Ground state of a quantum graph with two independent loops and four Dirichlet ends

The wires are AB, AC, BD, CE, DE, BO, CO, DO of length 1; BE, AO of length 2. On each, the Hamiltonian is −d²/dx². At an end marked O, ψ = 0. At the vertices A to E, ψ is continuous and its outgoing slopes add up to zero. Bound the lowest level λ₁.

Bounds are rounded outwards (lower ones down, upper ones up), and the tabulated energies are rounded up. Gaps come from the printed bounds.

The total length is 12, and every point has two routes to O that share no wire, so rearrangement onto an interval gives λ₁ ≥ π²/144 ≥ 0.0685.

The torsion function w solves −w″ = 1. Its vertex values, named after the vertices, obey Σ(own − neighbour's)/ℓ = Σℓ/2, summed over a vertex's wires, of lengths ℓ:

5A − 2B − 2C = 4
−2A + 7B − 2D − E = 5
−2A + 6C − 2E = 3
−2B + 6D − 2E = 3
−B − 2C − 2D + 5E = 4

So (A, B, C, D, E) = (446, 419, 396, 387, 517)/150.

wire | ℓ | w, with x from the first end | maximum | ∫w | ∫w²
AB | 1 | 223/75 + 8x/25 − x²/2 | 3.025 at x = 8/25 | 89/30 | 8.805
AC | 1 | 223/75 + x/6 − x²/2 | 2.987 at x = 1/6 | 2.890 | 8.363
BD | 1 | 419/150 + 43x/150 − x²/2 | 2.834 at x = 43/150 | 2.770 | 7.678
BE | 2 | 419/150 + 199x/150 − x²/2 | 3.673 at x = 199/150 | 6.907 | 23.967
CE | 1 | 66/25 + 98x/75 − x²/2 | 3.447 at E | 3.127 | 9.832
DE | 1 | 129/50 + 41x/30 − x²/2 | 3.447 at E | 3.097 | 9.653
AO | 2 | 223/75 − 73x/150 − x²/2 | 2.973 at A | 91/25 | 8.143
BO | 1 | 419/150 − 172x/75 − x²/2 | 2.793 at B | 37/25 | 2.842
CO | 1 | 66/25 − 107x/50 − x²/2 | 66/25 at C | 1.403 | 2.552
DO | 1 | 129/50 − 52x/25 − x²/2 | 2.580 at D | 1.373 | 2.442

For a positive function, the least value of −w″/w is a lower bound (Barta), so λ₁ ≥ 1/max w ≥ 0.2722. As a trial state, w gives λ₁ ≤ ∫w/∫w² ≈ 29.65/84.28, at most 0.3519.

A bound on λ₂ comes from the trace of the Green function. Between vertices it is the inverse R of the conductance matrix, and 300R has the lower triangle

A: 184
B: 76 139
C: 84 51 159
D: 48 72 48 156
E: 68 77 93 96 211

Setting ψ = 0 at all vertices lowers no level, and reduces Σ1/λₙ by T = Σℓ(Rᵤᵤ + Rᵤᵥ + Rᵥᵥ)/3 = (399 + 427 + 367 + 854 + 463 + 463 + 368 + 139 + 159 + 156)/900 = 253/60. It leaves the lowest levels π²/4 and π²/4. So 1/λ₁ ≤ T + 4/π², or λ₁ ≥ 0.2163, and 1/λ₂ ≤ T + 8/π² − 1/0.3519, or λ₂ ≥ 0.457.

With more digits, the energy of w is 29.653/84.276 ≈ 0.35186, and its variance is 12/84.276 − 0.35186² ≈ 0.01858. Temple's bound is 0.35186 − 0.01858/(0.457 − 0.35186), so λ₁ ≥ 0.1751, no better than Barta's 0.2722. Each further step solves −v″ = w and replaces w by v. The table gives its energy and variance, and Temple's bound both with λ₂ ≥ 0.457 and with λ₂ ≥ 1.19, which an exact count of levels proves.

step | upper | variance | lower, with 0.457 | with 1.19 | smaller gap/upper | time so far
1 | 0.35186 | 0.01858 | 0.1751 | 0.3296 | 6.3% | <1 ms
2 | 0.348232 | 0.0001733 | 0.34663 | 0.34802 | 0.061% | 2 ms
3 | 0.3480853 | 1.07×10⁻⁵ | 0.347987 | 0.348072 | 0.0038% | 3 ms
4 | 0.3480743 | 8.5×10⁻⁷ | 0.3480664 | 0.3480732 | 0.00032% | 4 ms